A sum of squares for an Anderson impurity model on a star with four arms

The operator cᵢσ removes an electron of spin σ, with nᵢσ = c†ᵢσcᵢσ and nᵢ = nᵢ↑ + nᵢ↓. Summing over both spins, over all sites and over the bonds 1–2, 1–3, 1–4, 1–5, H = −Σ t(c†ᵢσcⱼσ + h.c.) + Σ U nᵢ↑nᵢ↓ + Σ ε nᵢ. There are N particles. Enclose the lowest eigenvalue E₀ for
  (a) t = 3; U = 6 on site 1 and 0 elsewhere; ε = −4 on site 1 and 0 elsewhere; N = 4
  (b) t = 1; U = 8 on site 1 and 0 elsewhere; ε = −5 on site 1 and 0 elsewhere; N = 4

Bounds are rounded outwards (lower ones down, upper ones up). Unless stated otherwise, percentages come from the rounded numbers as printed.

(a) The aim is to write the energy as a constant plus squares A†A, whose means cannot be negative. H is unchanged by complex conjugation, ↑ ↔ ↓ and the site permutations (2 3 4 5) and (2 3). Average the ground state over the group that these generate, and write ≃ between operators that then have equal means. Then H ≃ −8n₁↑ − 48c†₁↑c₂↑ + 6n₁↑n₁↓. Take
  A₁ = 3c₁↑ − 2c₂↑ − 2c₃↑ − 2c₄↑ − 2c₅↑ + n₁↓c₁↑
    A₁†A₁ = 9n₁↑ + 4n₂↑ + 4n₃↑ + 4n₄↑ + 4n₅↑ + 7n₁↑n₁↓ − (6c†₁↑c₂↑ + 6c†₁↑c₃↑ + 6c†₁↑c₄↑ + 6c†₁↑c₅↑ − 4c†₂↑c₃↑ − 4c†₂↑c₄↑ − 4c†₂↑c₅↑ − 4c†₃↑c₄↑ − 4c†₃↑c₅↑ − 4c†₄↑c₅↑ + 2n₁↓c†₁↑c₂↑ + 2n₁↓c†₁↑c₃↑ + 2n₁↓c†₁↑c₄↑ + 2n₁↓c†₁↑c₅↑ + h.c.) ≃ 9n₁↑ + 16n₂↑ − 48c†₁↑c₂↑ + 48c†₂↑c₃↑ + 7n₁↑n₁↓ − 16n₁↑c†₁↓c₂↓
  A₂ = 9c†₁↑ + 4c†₂↑ + 4c†₃↑ + 4c†₄↑ + 4c†₅↑ − 2n₁↓c†₁↑
    A₂†A₂ = 145 − 81n₁↑ − 32n₁↓ − 16n₂↑ − 16n₃↑ − 16n₄↑ − 16n₅↑ + 32n₁↑n₁↓ − (36c†₁↑c₂↑ + 36c†₁↑c₃↑ + 36c†₁↑c₄↑ + 36c†₁↑c₅↑ + 16c†₂↑c₃↑ + 16c†₂↑c₄↑ + 16c†₂↑c₅↑ + 16c†₃↑c₄↑ + 16c†₃↑c₅↑ + 16c†₄↑c₅↑ − 8n₁↓c†₁↑c₂↑ − 8n₁↓c†₁↑c₃↑ − 8n₁↓c†₁↑c₄↑ − 8n₁↓c†₁↑c₅↑ + h.c.) ≃ 145 − 113n₁↑ − 64n₂↑ − 288c†₁↑c₂↑ − 192c†₂↑c₃↑ + 32n₁↑n₁↓ + 64n₁↑c†₁↓c₂↓
Let W = 4A₁†A₁ + A₂†A₂, and compare it with the energy term by term:
operator | coefficient in W | in 10H
c†₁↑c₂↑ | 4·(−48) − 288 = −480 | −480
n₁↑n₁↓ | 4·7 + 32 = 60 | 60
n₁↑ | 4·9 − 113 = −77 | −80
n₂↑ | 4·16 − 64 = 0 | 0
c†₂↑c₃↑ | 4·48 − 192 = 0 | 0
n₁↑c†₁↓c₂↓ | 4·(−16) + 64 = 0 | 0
1 | 145 | 0
So 10H ≃ W − 145 − 3n₁↑. As ⟨W⟩ ≥ 0 and products of n's have means in [0, 1] and the other terms in [−½, ½], E₀ ≥ (−145 − 3)/10 = −74/5 = −14.8.

For an upper bound, fill the orthogonal orbitals (0, −1, −1, 0, 2) and (2, 1, 1, 1, 1) with both spins. Then γᵢⱼ = ⟨c†ᵢcⱼ⟩ for one spin is the sum of vᵢvⱼ/|v|² over the orbitals v, so γ₁₁ = 1/2, γ₂₂ = γ₃₃ = 7/24, γ₄₄ = 1/8, γ₅₅ = 19/24, γ₁₂ = γ₁₃ = γ₁₄ = γ₁₅ = 1/4. By Wick's theorem, ⟨nᵢnⱼ⟩ = γᵢᵢγⱼⱼ − γᵢⱼ², without the last term for opposite spins, so ⟨n₁↑n₁↓⟩ = 1/4. This gives −48·(1/4) = −12 from the hopping, 6·(1/4) = 3/2 from the interaction and −8·(1/2) = −4 from the site terms. So ⟨H⟩ = −29/2 = −14.5.

Hence −14.8 ≤ E₀ ≤ −14.5, a gap of 2.5% of the energy that the trial state gains by hopping (12). Numerically (uncertified) E₀ ≈ −14.6256, so the lower bound has 58% of the slack. Of the unrounded lower bound's slack in the ground state, in shares rounded to add up, the squares in turn hold 8%, 12%, and the leftover terms 80%.

(b) Average as before. Then H ≃ −10n₁↑ − 16c†₁↑c₂↑ + 8n₁↑n₁↓. Take
  A₁ = 2c₁↑ − 3c₂↑ − 3c₃↑ − 3c₄↑ − 3c₅↑ + 6n₁↓c₁↑
    A₁†A₁ = 4n₁↑ + 9n₂↑ + 9n₃↑ + 9n₄↑ + 9n₅↑ + 60n₁↑n₁↓ − (6c†₁↑c₂↑ + 6c†₁↑c₃↑ + 6c†₁↑c₄↑ + 6c†₁↑c₅↑ − 9c†₂↑c₃↑ − 9c†₂↑c₄↑ − 9c†₂↑c₅↑ − 9c†₃↑c₄↑ − 9c†₃↑c₅↑ − 9c†₄↑c₅↑ + 18n₁↓c†₁↑c₂↑ + 18n₁↓c†₁↑c₃↑ + 18n₁↓c†₁↑c₄↑ + 18n₁↓c†₁↑c₅↑ + h.c.) ≃ 4n₁↑ + 36n₂↑ − 48c†₁↑c₂↑ + 108c†₂↑c₃↑ + 60n₁↑n₁↓ − 144n₁↑c†₁↓c₂↓
  A₂ = 10c†₁↑ + 3c†₂↑ + 3c†₃↑ + 3c†₄↑ + 3c†₅↑ − 6n₁↓c†₁↑
    A₂†A₂ = 136 − 100n₁↑ − 84n₁↓ − 9n₂↑ − 9n₃↑ − 9n₄↑ − 9n₅↑ + 84n₁↑n₁↓ − (30c†₁↑c₂↑ + 30c†₁↑c₃↑ + 30c†₁↑c₄↑ + 30c†₁↑c₅↑ + 9c†₂↑c₃↑ + 9c†₂↑c₄↑ + 9c†₂↑c₅↑ + 9c†₃↑c₄↑ + 9c†₃↑c₅↑ + 9c†₄↑c₅↑ − 18n₁↓c†₁↑c₂↑ − 18n₁↓c†₁↑c₃↑ − 18n₁↓c†₁↑c₄↑ − 18n₁↓c†₁↑c₅↑ + h.c.) ≃ 136 − 184n₁↑ − 36n₂↑ − 240c†₁↑c₂↑ − 108c†₂↑c₃↑ + 84n₁↑n₁↓ + 144n₁↑c†₁↓c₂↓
Let W = A₁†A₁ + A₂†A₂:
operator | in W | in 18H
c†₁↑c₂↑ | −48 − 240 = −288 | −288
n₁↑n₁↓ | 60 + 84 = 144 | 144
n₁↑ | 4 − 184 = −180 | −180
n₂↑ | 36 − 36 = 0 | 0
c†₂↑c₃↑ | 108 − 108 = 0 | 0
n₁↑c†₁↓c₂↓ | −144 + 144 = 0 | 0
1 | 136 | 0
So 18H ≃ W − 136. As ⟨W⟩ ≥ 0, E₀ ≥ −68/9 ≥ −7.5556.

For an upper bound, fill the orthogonal orbitals (2, 1, 1, −1, 3) and (2, 1, 1, 3, −1) with both spins. Then γ₁₁ = 1/2, γ₂₂ = γ₃₃ = 1/8, γ₄₄ = γ₅₅ = 5/8, γ₁₂ = γ₁₃ = γ₁₄ = γ₁₅ = 1/4. By Wick's theorem, ⟨n₁↑n₁↓⟩ = 1/4. This gives −16·(1/4) = −4 from the hopping, 8·(1/4) = 2 from the interaction and −10·(1/2) = −5 from the site terms. So ⟨H⟩ = −7.

Hence −7.5556 ≤ E₀ ≤ −7, a gap of 14% of the energy that the trial state gains by hopping (4). Numerically E₀ ≈ −7.5151, so the upper bound has 93% of the slack. The squares hold 72%, 28%.